3-state Potts model on the oblique lattice, with J₁, J₂, J₃, J₄ and J₆

The infinite oblique lattice consists of the integer points (x, y), with metric R² = 3x² + 2xy + 4y². Each site has one of 3 colours s, and H = Σ J δ(sᵢ, sⱼ), counting each pair once, with couplings labelled by symmetry class.

class | R² | example | pairs per site
1 | 3 | (0,0) to (1,0) | 1
2 | 4 | (0,0) to (0,1) | 1
3 | 5 | (1,0) to (0,1) | 1
4 | 9 | (0,0) to (1,1) | 1
6 | 15 | (1,0) to (0,2) | 1

Bound the ground-state energy per site, E₀, for (J₁, J₂, J₃, J₄, J₆) = (5, −4, −2, 2, −2), (−10, 3, 5, −7, 5), (3, 1, 1, 1, −1) and (4, 3, 4, 1, 1).

With spatial averages P = ⟨δ(sᵢ, sⱼ)⟩, the energy per site is E = J₁P₁ + J₂P₂ + J₃P₃ + J₄P₄ + J₆P₆. An inequality that holds in every state of a small cluster can be averaged over all the cluster's symmetry images. That makes it a linear constraint on these moments in any configuration, periodic or not. Below, a, b, c, … are the values on a cluster's sites, in order, and brackets give the classes of their pairs. Each step adds a constraint that the last optimum violates, and minimizes E again. The steps were picked from a wider search, with the final certificate known.

For (5, −4, −2, 2, −2), E = 5P₁ − 4P₂ − 2P₃ + 2P₄ − 2P₆. Term by term, E ≥ −8 at the moments (P₁, P₂, P₃, P₄, P₆) = (0, 1, 1, 0, 1).
On the triangle a (0,0), b (1,0), c (0,1) [ab in class 1; ac in 2; bc in 3], weights 1, 1, −1 give ⟨Σ N²⟩ = 3 + 2P₁ − 2P₂ − 2P₃ ≥ 1, or L₁ = 1 + P₁ − P₂ − P₃ ≥ 0. Here N is the total weight of the sites of one colour, and 3 integers with a given sum have the least Σ N² when as equal as possible. It was −1 at the last optimum; now linear programming gives E ≥ −6 at (0, 1, 0, 0, 1).
On the triangle a (1,0), b (0,1), c (0,2) [bc in 2; ab in 3; ac in 6], weights 1, 1, −1 give ⟨Σ N²⟩ = 3 − 2P₂ + 2P₃ − 2P₆ ≥ 1, or L₂ = 1 − P₂ + P₃ − P₆ ≥ 0. It was −1; now E ≥ −5 at (0, 1/2, 1/2, 0, 1).
The certificate is E + 5 = 3L₁ + L₂ + 2P₁ + 2P₄ + (1 − P₆), in which no term is negative. From above, a search of periodic cells suggests colour 1 where 2x + y ≡ 0, 1 mod 6; colour 2 for 4, 5; otherwise colour 3 (6-site cell). Per cell 0 of 6, 3 of 6, 3 of 6, 0 of 6 and 6 of 6 pairs are alike, which matches the optimum, so E₀ = −5.
Relative to the ordering energy (a uniformly random configuration’s energy minus this one’s), −1/3 + 5 = 14/3, the gap went 64%, 21%, 0, and dropping one constraint reopens it to 64% (L₁) or 21% (L₂). For general couplings the multipliers are (−J₂ − J₃)/2 on L₁, (J₃ − J₂)/2 on L₂, (2J₁ + J₂ + J₃)/2 on P₁, J₄ on P₄ and (J₂ − J₃ − 2J₆)/2 on (1 − P₆). Varying J₂ alone, the proof holds for −6 ≤ J₂ ≤ −2. Below −6 the structure is beaten by colour 1 where x ≡ 0 mod 2; otherwise colour 2 (2-site cell), with moments (0, 1, 0, 0, 0).

For (−10, 3, 5, −7, 5), E = −10P₁ + 3P₂ + 5P₃ − 7P₄ + 5P₆. With L₁ and L₂, E ≥ −17 at (1, 0, 0, 1, 0).
On (0,0), (1,0), (1,1) [ab in 1; bc in 2; ac in 4], weights −1, 1, 1 give ⟨Σ N²⟩ = 3 − 2P₁ + 2P₂ − 2P₄ ≥ 1, or L₃ = 1 − P₁ + P₂ − P₄ ≥ 0. It was −1; now E ≥ −14 at (1, 1, 0, 1, 0).
On the sites of L₁, weights −1, 1, 1 give ⟨Σ N²⟩ = 3 − 2P₁ − 2P₂ + 2P₃ ≥ 1, or L₄ = 1 − P₁ − P₂ + P₃ ≥ 0. It was −1; now E ≥ −21/2 at (1/2, 1/2, 0, 1, 0).
The certificate is E + 21/2 = (13/2)L₃ + (7/2)L₄ + (3/2)P₃ + (1/2)(1 − P₄) + 5P₆. Take colour 1 where x − y ≡ 0, 1 mod 6; colour 2 for 2, 3; otherwise colour 3 (6-site cell). Per cell 3 of 6, 3 of 6, 0 of 6, 6 of 6 and 0 of 6 pairs are alike, which matches the optimum, so E₀ = −21/2.
Relative to the ordering energy, −4/3 + 21/2 = 55/6, the gap went 71%, 38%, 0, and dropping one constraint reopens it to 71% (L₃) or 38% (L₄). As P₂ = 1/2 + (1/2)L₃ − (1/2)L₄ + (1/2)P₃ − (1/2)(1 − P₄), any configuration within ε of E₀ has 1/2 − ε ≤ P₂ ≤ 1/2 + (1/3)ε.

For (3, 1, 1, 1, −1), E = 3P₁ + P₂ + P₃ + P₄ − P₆. With L₁ to L₄, E ≥ −1 at (0, 0, 0, 0, 1).
On the parallelogram a (0,0), b (1,0), c (0,1), d (1,1) [ab, cd in 1; ac, bd in 2; bc in 3; ad in 4], unit weights give ⟨Σ N²⟩ = 4 + 4P₁ + 4P₂ + 2P₃ + 2P₄ ≥ 4+1+1, or L₅ = −1 + 2P₁ + 2P₂ + P₃ + P₄ ≥ 0. It was −1; now E ≥ −1/3 at (0, 1/3, 1/3, 0, 1).
The certificate is E + 1/3 = (1/3)L₂ + (2/3)L₅ + (5/3)P₁ + (1/3)P₄ + (2/3)(1 − P₆). Take colour 1 where 2x + y ≡ 0, 1, 5 mod 9; colour 2 for 3, 4, 8; otherwise colour 3 (9-site cell). Per cell 0 of 9, 3 of 9, 3 of 9, 0 of 9 and 9 of 9 pairs are alike, which matches the optimum, so E₀ = −1/3.
Relative to the ordering energy, 5/3 + 1/3 = 2, the gap went 33%, 0, and dropping one constraint reopens it to 8.3% (L₂) or 33% (L₅). The simpler choice of colour 1 where 2x + y ≡ 0 mod 5; colour 2 for 3, 4; otherwise colour 3 (5-site cell) has moments (0, 2/5, 2/5, 0, 1), so the certificate's nonzero term is L₅ = 1/5, and it lies (2/3)·(1/5) = 2/15 above the lower bound.

For (4, 3, 4, 1, 1), E = 4P₁ + 3P₂ + 4P₃ + P₄ + P₆. With L₁ to L₅, E ≥ 1 at (0, 0, 0, 1, 0).
On the parallelogram a (1,−1), b (0,0), c (1,0), d (0,1) [bc in 1; ac, bd in 2; ab, cd in 3; ad in 6], unit weights give ⟨Σ N²⟩ = 4 + 2P₁ + 4P₂ + 4P₃ + 2P₆ ≥ 4+1+1, or L₆ = −1 + P₁ + 2P₂ + 2P₃ + P₆ ≥ 0. It was −1; now E ≥ 3/2 at (0, 1/2, 0, 0, 0).
The certificate is E − 3/2 = L₅ + (1/2)L₆ + (3/2)P₁ + 2P₃ + (1/2)P₆. Take colour 1 at (0,0); colour 2 at (0,1); otherwise colour 3, with periods (2,0), (0,2) (4-site cell). Per cell 0 of 4, 2 of 4, 0 of 4, 0 of 4 and 0 of 4 pairs are alike, which matches the optimum, so E₀ = 3/2.
Relative to the ordering energy, 13/3 − 3/2 = 17/6, the gap went 18%, 0, and dropping one constraint reopens it to 18% (L₅) or 18% (L₆). For general couplings the multipliers are J₄ on L₅, (J₂ − 2J₄)/2 on L₆, (2J₁ − J₂ − 2J₄)/2 on P₁, J₃ + J₄ − J₂ on P₃ and (2J₄ + 2J₆ − J₂)/2 on P₆. Varying J₃ alone, the proof holds for J₃ ≥ 2. Below 2 the structure is beaten by colour 1 at (0,0); colour 2 at (1,1); otherwise colour 3, with periods (2,0), (0,2) (4-site cell), with moments (0, 0, 1/2, 1/2, 0).

The searches whose results were kept took 0.2 s.